Casimir inequalities for a spin-1 Heisenberg strip with two sites, one hexagon and two heptagons per cell

Each cell n ∈ ℤ has spins aₙ and bₙ of length 1 (ħ = 1), and

H = Σₙ [4 (aₙ·bₙ₊₁ + bₙ·aₙ₊₂) + 3 aₙ·aₙ₊₂].

Bound the ground-state energy per cell, e, in exact rationals by adding angular momenta.

Bounds are rounded outwards (lower ones down, upper ones up), but a fraction's decimal after ≈ is rounded to the nearest. The gap and percentages come from the printed bounds, and the one after “at most” is rounded up.

Averaged over n, let x = ⟨aₙ·bₙ₊₁ + bₙ·aₙ₊₂⟩/2 and y = ⟨aₙ·aₙ₊₂⟩, so that e = 8x + 3y. A block here is two groups of spins, with one coupling inside each and one between them. The pairs in a group of total length A add up to [A(A + 1) − Σs(s + 1)]/2, and groups of lengths A ≥ B have a scalar product in [−B(A + 1), AB]. A block's lowest level, averaged over its images under the lattice's symmetries, is a linear inequality on the means, and a linear program combines these.

Single bonds give x ≥ −2 and y ≥ −2, so e ≥ −16 − 6 = −22.

Blocks of three spins:
- b₂·(a₁ + a₄) ≥ −1×(2 + 1), so x ≥ −3/2 (the last optimum had −2).
- a₃·(a₁ + b₁) ≥ −1×(2 + 1), so x + y ≥ −3 (was −4).
Then e = 5x + 3(x + y) ≥ −15/2 − 9 = −33/2 = −16.5. An optimal point is x = −3/2, y = −3/2.

Blocks of four spins:
- a₃·(a₁ + b₁ + b₄) ≥ −1×(3 + 1), so 2x + y ≥ −4 (was −9/2).
Then e = 2x + 3(2x + y) ≥ −3 − 12 = −15. An optimal point is x = −3/2, y = −1. Such blocks of five or six gain nothing in x and y alone.

Bring in the uncoupled p = ⟨aₙ·bₙ + bₙ·aₙ₊₁⟩/2, q = ⟨bₙ·bₙ₊₁⟩, r = ⟨bₙ·bₙ₊₃⟩ and t = ⟨aₙ·bₙ₊₃ + bₙ·aₙ₊₄⟩/2, which must cancel in the end:
- With a₁ + b₁ + b₄ of length 0, 1, 2 or 3, 3 a₃·(a₁ + b₁ + b₄) + a₁·b₁ + a₁·b₄ + b₁·b₄ is at least 0 − 3 = −3, −6 − 2 = −8, −9 + 0 = −9 or −12 + 3 = −9, so 6x + 3y + p + r + t ≥ −9.
- With a₁ + b₂ of length 0, 1 or 2, −b₁·(a₁ + b₂) + a₁·b₂ is at least 0 − 2 = −2, −1 − 1 = −2 or −2 + 1 = −1, so x − p − q ≥ −2.
- With b₁ + b₂ of length 0, 1 or 2, −2 a₂·(b₁ + b₂) + b₁·b₂ is at least 0 − 2 = −2, −2 − 1 = −3 or −4 + 1 = −3, so −4p + q ≥ −3.
- With a₁ + b₁ of length 0, 1 or 2, −2 b₄·(a₁ + b₁) + a₁·b₁ is at least 0 − 2 = −2, −2 − 1 = −3 or −4 + 1 = −3, so p − 2r − 2t ≥ −3.
Then e = (17/10)x + (6x + 3y + p + r + t) + (3/10)(x − p − q) + (3/10)(−4p + q) + (1/2)(p − 2r − 2t) ≥ −51/20 − 9 − 3/5 − 9/10 − 3/2 = −291/20 = −14.55. An optimal point is x = −3/2, y = −17/20, p = 7/10, q = −1/5, r = 1, t = 17/20.

All two-group blocks of up to six among nine consecutive spins (ordered a₁, b₁, a₂, …), with 12 unknowns, give e ≥ −14.3094 from 11 inequalities, a separate certificate that is not printed. The uncoupled p, q, r and t were picked with hindsight, by trying subsets of the means in this program's certificate.

From above, take products of blocks in which two groups at full length are coupled to their least total spin. The projection theorem gives the moments, and a bond between blocks has their product. Periods of 1, 2, 3 and 4 cells were searched.
- Single spins, repeated every three cells: point a₁, b₁, b₃ up and a₂, b₂, a₃ down. Then x = −1 and y = (−2×1 + 1)/3 = −1/3, so e ≤ −9.
- Pairs: nothing lower was found.
- Up to five spins, repeated every three cells: couple a₃ + b₃ + a₇ (spin 3) with a₅ to total spin 2, pointing up, so that, for example, ⟨a₃·a₅⟩ = −4/3, ⟨aᶻ₃⟩ = 8/9 and ⟨aᶻ₅⟩ = −2/3; point b₁, b₂ down. Then x = (−4×8/9 − 16/27 − 4/3)/6 = −74/81 and y = (64/81 − 2×4/3)/3 = −152/243, so e ≤ −248/27 ≈ −9.1852.

Numerically, weighted clusters of 8 spins certify e ≥ −14.668 (0.3 s for the best cluster tried), and a matrix-product state of bond dimension 32 certifies e ≤ −12.304 (2 s). The gap between the rational bounds −14.3094 (from all two-group blocks) and −248/27 is 5.12, about 42% of |e| ≈ 12.304. By the numerical bounds, the rational lower bound's own error is at most 40% of that gap.

The matrix-product state has x = −1.303, y = −0.627, p = 0.444, q = −0.368, r = 0.780 and t = 0.483 (uncertified). Its excess over −291/20, which includes its own error, is the sum of each inequality's slack times its multiplier:

inequality | slack | multiplier | product
x ≥ −3/2 | 0.197 | 17/10 | 0.335
6x + 3y + p + r + t ≥ −9 | 1.008 | 1 | 1.008
x − p − q ≥ −2 | 0.621 | 3/10 | 0.186
−4p + q ≥ −3 | 0.856 | 3/10 | 0.257
p − 2r − 2t ≥ −3 | 0.918 | 1/2 | 0.459

These products, from the rounded means, add up to 2.245.

With coupling J on the y bonds, e = 8x + Jy. Keep to coupled pairs. Other blocks then matter too:
- a₃·(a₁ + b₁ + b₄ + a₅) ≥ −1×(4 + 1), so x + y ≥ −5/2.
- a₃·(a₁ + a₅) ≥ −1×(2 + 1), so y ≥ −3/2.

J | optimal x, y | e ≥
0 to 8 | −3/2, −1 | −12 − J
8 to 16 | −1, −3/2 | −8 − (3/2)J